Handy–Bessis bounds for the potential 4x⁶ + 20x⁴ on −1 < x < 1

A particle is held in −1 < x < 1 by hard walls, where ψ = 0. It has H = p² + V, with V = 4x⁶ + 20x⁴ and ħ = 2m = 1. Bound the lowest level, E₀.

Bounds, including derived ones, are rounded outwards (lower ones down, upper ones up). Widths and widening factors come from the printed numbers.

The lowest state has no node, so μₜ = ∫xᵗψ dx are the moments of a positive measure. For a test function h, (H − E)h = R with
  R = −h″ + (4x⁶ + 20x⁴ − E)h.
At E = E₀, ∫Rψ dx = −σh(−1) − σh(1), where σ = |ψ′| at x = 1. Taking h = xᵗ for even t gives
  4μₜ₊₆ + 20μₜ₊₄ − Eμₜ − t(t − 1)μₜ₋₂ + 2σ = 0
With μ₀ = 1, in terms of E, μ₂, μ₄ and μ₆,
  σ = 0.5E − 10μ₄ − 2μ₆
  μ₈ = 0.5 − 0.25E + 0.25Eμ₂ + 5μ₄ − 4μ₆
  μ₁₀ = −2.5 + E + 3μ₂ − 1.25Eμ₂ − 20μ₄ + 0.25Eμ₄ + 21μ₆
  μ₁₂ = 12.5 − 5.25E − 15μ₂ + 6.25Eμ₂ + 112.5μ₄ − 1.25Eμ₄ − 104μ₆ + 0.25Eμ₆
  μ₁₄ = (−1000 + 418E − E² + 1200μ₂ − 500Eμ₂ + E²μ₂ − 8920μ₄ + 120Eμ₄ + 8560μ₆ − 36Eμ₆)/16

Their Hankel matrix must be positive, also when weighted by 1 − x². For instance,
  μ₄μ₈ − μ₆² = 0.5μ₄ − 0.25Eμ₄ + 0.25Eμ₂μ₄ + 5μ₄² − 4μ₄μ₆ − μ₆² ≥ 0
  μ₆μ₁₀ − μ₈² = (−4 + 4E − E² − 4Eμ₂ + 2E²μ₂ − 80μ₄ + 40Eμ₄ + 24μ₆ − 16Eμ₆ − E²μ₂² − 40Eμ₂μ₄ + 48μ₂μ₆ + 12Eμ₂μ₆ − 400μ₄² + 320μ₄μ₆ + 4Eμ₄μ₆ + 80μ₆²)/16 ≥ 0
Where that fails, some h has R > 0 and is not negative at a wall, which the integral above forbids at E₀. At E = 1.5,
  h = −x² + 1.2
  h″ = −2
  R = −4x⁸ − 15.2x⁶ + 24x⁴ + 1.5x² + 0.2
R is positive for −1 < x < 1, with minimum 0.20 at x = 0. As h > 0 too, the local energy E + R/h exceeds E, and E₀ > 1.5 (Barta).
At E = 3.19,
  h = −x⁸ + 1.4x⁶ + 1.7x⁴ − 5.5x² + 3.405
  h″ = −56x⁶ + 42x⁴ + 20.4x² − 11
  R = −4x¹⁴ − 14.4x¹² + 34.8x¹⁰ + 15.19x⁸ − 44.846x⁶ + 20.677x⁴ − 2.855x² + 0.13805
R is positive for −1 < x < 1, with minimum 0.016 at x ≈ ±0.315. Also h > 0, so E₀ > 3.19.
At E = 3.5,
  h = −x⁴ + 2.37x² − 1.36
  h″ = −12x² + 4.74
  R = −4x¹⁰ − 10.52x⁸ + 41.96x⁶ − 23.7x⁴ + 3.705x² + 0.02
R is positive for −1 < x < 1, with minimum 0.020 at x = 0. Here h(1) = 0.01, and h changes sign at x ≈ ±0.987. Kept only where h < 0, so that hR < 0, the test function is a trial state of energy below E, so E₀ < 3.5.
The table has the best bounds found as more moments are used, each with an exactly checked h. Diagonalization guides the search for E. The interval's width is relative to the first excitation energy, E₁ − E₀ ≈ 8.90.

moments up to | largest parity block | E₀ | width | seconds
x⁶ | 2 | ≥ −0.1 | — | 0.05
x⁸ | 3 | ≥ 1.9 | — | 0.06
x¹⁰ | 3 | [2.5, 3.46] | 0.11 | 0.06
x¹² | 4 | [2.86, 3.44] | 0.065 | 0.06
x¹⁴ | 4 | [3.203, 3.29] | 0.0098 | 0.06
x¹⁶ | 5 | [3.229, 3.2368] | 8.8×10⁻⁴ | 0.05
x²⁰ | 6 | [3.23459, 3.23475] | 1.8×10⁻⁵ | 0.07
x²⁴ | 7 | [3.2346575, 3.2346622] | 5.3×10⁻⁷ | 0.1
x²⁸ | 8 | [3.23466017, 3.23466019] | 2.2×10⁻⁹ | 0.1

With moments up to x¹⁰: without the matrix weighted by 1 − x², only E₀ ≥ 2.5 is found. Leaving out the sign of σ widens the interval to [2.3, 3.46], by a factor of 1.2.

Let E* be the lowest level for odd states. With test functions x h,
  R = −h″ − 2x⁻¹h′ + (4x⁶ + 20x⁴ − E)h
  4μₜ₊₆ + 20μₜ₊₄ − Eμₜ − t(t + 1)μₜ₋₂ + 2σ = 0
  σ = 0.5E − 10μ₄ − 2μ₆
  μ₈ = 1.5 − 0.25E + 0.25Eμ₂ + 5μ₄ − 4μ₆
  μ₁₀ = −7.5 + E + 5μ₂ − 1.25Eμ₂ − 20μ₄ + 0.25Eμ₄ + 21μ₆
At E = 12,
  h = −x⁶ + 3.6x⁴ − 5.03x² + 2.431
  h′ = −6x⁵ + 14.4x³ − 10.06x
  h″ = −30x⁴ + 43.2x² − 10.06
  R = −4x¹² − 5.6x¹⁰ + 51.88x⁸ − 78.876x⁶ + 47.42x⁴ − 11.64x² + 1.008
R is positive for −1 < x < 1, with minimum 0.020 at x ≈ ±0.474. Also h > 0, so E* > 12.
At E = 12.5,
  h = x⁶ − 3.8x⁴ + 5.4x² − 2.596
  h′ = 6x⁵ − 15.2x³ + 10.8x
  h″ = 30x⁴ − 45.6x² + 10.8
  R = 4x¹² + 4.8x¹⁰ − 54.4x⁸ + 85.116x⁶ − 46.42x⁴ + 8.5x² + 0.05
R is positive for −1 < x < 1, with minimum 0.050 at x = 0. Here h(1) = 0.004, and h changes sign just inside the walls, so E* < 12.5.
Moments up to x²⁸ put E* in [12.13709411, 12.13709417], and E* − E₀ in [8.90243392, 8.90243400].